Cluster expansion of a lattice gas on the honeycomb lattice: how to share the energy among clusters

The infinite honeycomb lattice consists of the integer points (x, y) with x − y not divisible by 3, with metric R² = x² + xy + y². Each site has an occupation n = 0 or 1, and H = Σ V nᵢnⱼ + Σ W nᵢnⱼnₖ − Σ μ nᵢ, counting each pair once, with couplings labelled by symmetry class. W acts on every image of the triangle (1,0), (2,0), (0,1) (3 per site).

class | R² | example | pairs per site
1 | 1 | (1,0) to (0,1) | 3/2
2 | 3 | (2,0) to (0,1) | 3

Bound the ground-state energy per site, E₀, for (V₁, V₂, W, μ) = (2, 2, 1, 6), (3, 2, −1, 8) and (10, 2, −1, 31).

With spatial averages θ = ⟨n⟩, P = ⟨nᵢnⱼ⟩ and T = ⟨nᵢnⱼnₖ⟩, the energy per site is E = (3/2)V₁P₁ + 3V₂P₂ + 3WT − μθ. If a cluster's energy ε averages to E over its symmetry images, then E₀ ≥ min ε. Equal shares divide each coefficient by the number of such terms in the cluster. Optimized shares, from a linear program, move weight between terms that are congruent under the lattice's symmetries. Consistent marginals also allow differences of congruent products that are not in H, which average to zero too. Every bound is checked exactly on all states. The clusters need not be nested, and a site's letter also stands for its value.

sites | cluster | terms in θ, P₁, P₂, T | states up to symmetry
6 | a (1,0), b (2,0), c (0,1), d (2,1), e (0,2), f (1,2) | 6, 6, 6, 6 | 13
7 | a (3,−2), b (1,−1), c (−1,0), d (1,0), e (2,0), f (0,1), g (1,2) | 7, 3, 9, 3 | 40
8 | a (1,0), b (2,0), c (−1,1), d (0,1), e (2,1), f (3,1), g (0,2), k (1,2) | 8, 8, 10, 10 | 88
9 | a (3,−1), b (1,0), c (2,0), d (−1,1), e (0,1), f (2,1), g (0,2), k (1,2), l (1,3) | 9, 9, 12, 12 | 120
12 | a (0,−2), b (2,−2), c (0,−1), d (1,−1), e (−2,0), f (−1,0), g (1,0), k (2,0), l (−1,1), m (0,1), o (−2,2), p (0,2) | 12, 12, 18, 18 | 430

The 7-site cluster can be checked by hand. The table below lists its states up to symmetry, with their sums of the terms in θ, P₁, P₂, T, and their energies.
For (2, 2, 1, 6), equal shares for (θ, P₁, P₂, T) are (−6/7, 1, 2/3, 1), which gives ε₁ ≥ −24/7. Adding (40/63)(a + c + g) − (37/63)(b + e + f) − (1/7)d − (5/18)(ab + ae + bc + cf + eg + fg) + (5/9)(be + bf + ef), which averages to 0, gives ε₁′ ≥ −5/3.
For (3, 2, −1, 8), equal shares are (−8/7, 3/2, 2/3, −1), which gives ε₂ ≥ −32/7. Adding (157/168)(a + c + g) − (65/84)(b + e + f) − (27/56)d − (11/24)(ab + ae + bc + cf + eg + fg) + (11/12)(be + bf + ef), which averages to 0, gives ε₂′ ≥ −9/4.
For (10, 2, −1, 31), equal shares are (−31/7, 5, 2/3, −1), which gives ε₃ ≥ −144/7. Adding (55/14)(a + c + g) − (11/7)(b + e + f) − (99/14)d − (5/12)(ab + ae + bc + cf + eg + fg) + (5/6)(be + bf + ef), which averages to 0, gives ε₃′ ≥ −27/2.

abcdefg | sums of its terms | 21ε₁ | 18ε₁′ | 42ε₂ | 24ε₂′ | 21ε₃ | 4ε₃′
0000000 | 0, 0, 0, 0 | 0 | 0 | 0 | 0 | 0 | 0
0000001 | 1, 0, 0, 0 | −18 | −4 | −48 | −5 | −93 | −2
0000010 | 1, 0, 0, 0 | −18 | −26 | −48 | −46 | −93 | −24
0000011 | 2, 0, 1, 0 | −22 | −23 | −68 | −46 | −172 | −25
0000110 | 2, 0, 1, 0 | −22 | −30 | −68 | −54 | −172 | −42
0000111 | 3, 0, 3, 0 | −12 | −20 | −60 | −49 | −237 | −42
0001000 | 1, 0, 0, 0 | −18 | −18 | −48 | −39 | −93 | −46
0001001 | 2, 0, 0, 0 | −36 | −22 | −96 | −44 | −186 | −48
0001010 | 2, 1, 0, 0 | −15 | −26 | −33 | −49 | −81 | −50
0001011 | 3, 1, 1, 0 | −19 | −23 | −53 | −49 | −160 | −51
0001110 | 3, 2, 1, 1 | 23 | 6 | −32 | −45 | −76 | −52
0001111 | 4, 2, 3, 1 | 33 | 16 | −24 | −40 | −141 | −52
0010001 | 2, 0, 0, 0 | −36 | −8 | −96 | −10 | −186 | −4
0010011 | 3, 0, 2, 0 | −26 | −20 | −88 | −46 | −251 | −26
0010100 | 2, 0, 0, 0 | −36 | −30 | −96 | −51 | −186 | −26
0010101 | 3, 0, 1, 0 | −40 | −27 | −116 | −51 | −265 | −27
0010110 | 3, 0, 2, 0 | −26 | −27 | −88 | −54 | −251 | −43
0010111 | 4, 0, 4, 0 | −16 | −17 | −80 | −49 | −316 | −43
0011001 | 3, 0, 0, 0 | −54 | −26 | −144 | −49 | −279 | −50
0011011 | 4, 1, 2, 0 | −23 | −20 | −73 | −49 | −239 | −52
0011100 | 3, 1, 0, 0 | −33 | −30 | −81 | −54 | −174 | −52
0011101 | 4, 1, 1, 0 | −37 | −27 | −101 | −54 | −253 | −53
0011110 | 4, 2, 2, 1 | 19 | 9 | −52 | −45 | −155 | −53
0011111 | 5, 2, 4, 1 | 29 | 19 | −44 | −40 | −220 | −53
0100110 | 3, 0, 3, 0 | −12 | −12 | −60 | −24 | −237 | −54
0100111 | 4, 0, 5, 0 | −2 | −2 | −52 | −19 | −302 | −54
0101110 | 4, 3, 3, 3 | 96 | 78 | −45 | −27 | −78 | −52
0101111 | 5, 3, 5, 3 | 106 | 88 | −37 | −22 | −143 | −52
0110101 | 4, 0, 3, 0 | −30 | −24 | −108 | −54 | −330 | −44
0110111 | 5, 0, 7, 0 | 8 | 8 | −44 | −14 | −367 | −54
0111101 | 5, 2, 3, 1 | 15 | 12 | −72 | −45 | −234 | −54
0111111 | 6, 3, 7, 3 | 116 | 98 | −29 | −17 | −208 | −52
1010001 | 3, 0, 0, 0 | −54 | −12 | −144 | −15 | −279 | −6
1010011 | 4, 0, 2, 0 | −44 | −24 | −136 | −51 | −344 | −28
1010111 | 5, 0, 5, 0 | −20 | −14 | −100 | −49 | −395 | −44
1011001 | 4, 0, 0, 0 | −72 | −30 | −192 | −54 | −372 | −52
1011011 | 5, 1, 2, 0 | −41 | −24 | −121 | −54 | −332 | −54
1011111 | 6, 2, 5, 1 | 25 | 22 | −64 | −40 | −299 | −54
1110111 | 6, 0, 9, 0 | 18 | 18 | −36 | −9 | −432 | −54
1111111 | 7, 3, 9, 3 | 126 | 108 | −21 | −12 | −273 | −52

For (2, 2, 1, 6), take particles only where x ≡ 0 mod 3 (6-site √3×√3 cell). Its moments (θ, P₁, P₂, T) are (1/3, 1/9, 0, 0), so E₀ ≤ −5/3. The table gives a lowest state of each cluster under equal shares, and its lower bounds. Gaps, in brackets, are relative to the ordering energy (a uniformly random configuration’s energy minus this one’s), −3/8 + 5/3 = 31/24. Consistent marginals gain nothing over optimized shares on these clusters. An entry “same” repeats the bound to its left.

sites | lowest state | equal | optimized
6 | 001100 | −2 (26%) | same
7 | 1011001 | −24/7 (136%) | −5/3
8 | 00111100 | −9/4 (45%) | −5/3
9 | 100100011 | −7/3 (52%) | −5/3
12 | 110010010011 | −3 (103%) | −5/3

So E₀ = −5/3. On 7 sites equal shares pick 1011001, which, averaged over the cluster's symmetries, gives ⟨b⟩ = 0 but ⟨a⟩ = 1, although these are congruent.

For (3, 2, −1, 8), take particles only where x + y ≡ 0 mod 2 (4-site cell). Its moments are (1/2, 1/6, 1/6, 0), so E₀ ≤ −9/4. Gaps, in brackets, are relative to the ordering energy, −7/4 + 9/4 = 1/2. Consistent marginals gain nothing over optimized shares on these clusters.

sites | lowest state | equal | optimized
6 | 001100 | −8/3 (83%) | same
7 | 1011001 | −32/7 (464%) | −9/4
8 | 00111100 | −23/8 (125%) | −9/4
9 | 100100011 | −55/18 (161%) | −9/4
12 | 110010010011 | −4 (350%) | −9/4

So E₀ = −9/4.

For (10, 2, −1, 31), take vacancies only at (0,1), (2,1), with periods (2,2), (−2,4) (8-site 2×2 cell). Its moments are (3/4, 1/2, 1/2, 1/4), so E₀ ≤ −27/2. Gaps, in brackets, are relative to the ordering energy, −85/8 + 27/2 = 23/8. Consistent marginals gain nothing over optimized shares on these clusters.

sites | lowest state | equal | optimized
6 | 011110 | −41/3 (5.8%) | same
7 | 1110111 | −144/7 (246%) | −27/2
8 | 11100111 | −159/10 (83%) | −27/2
9 | 110101101 | −97/6 (93%) | −27/2
12 | 110011110011 | −101/6 (116%) | −27/2

So E₀ = −27/2. On 7 sites equal shares pick 1110111, which gives ⟨d⟩ = 0 but ⟨a⟩ = 1.

The linear programs for the two largest clusters took 0.06 s on 9 sites and 0.2 s on 12 sites.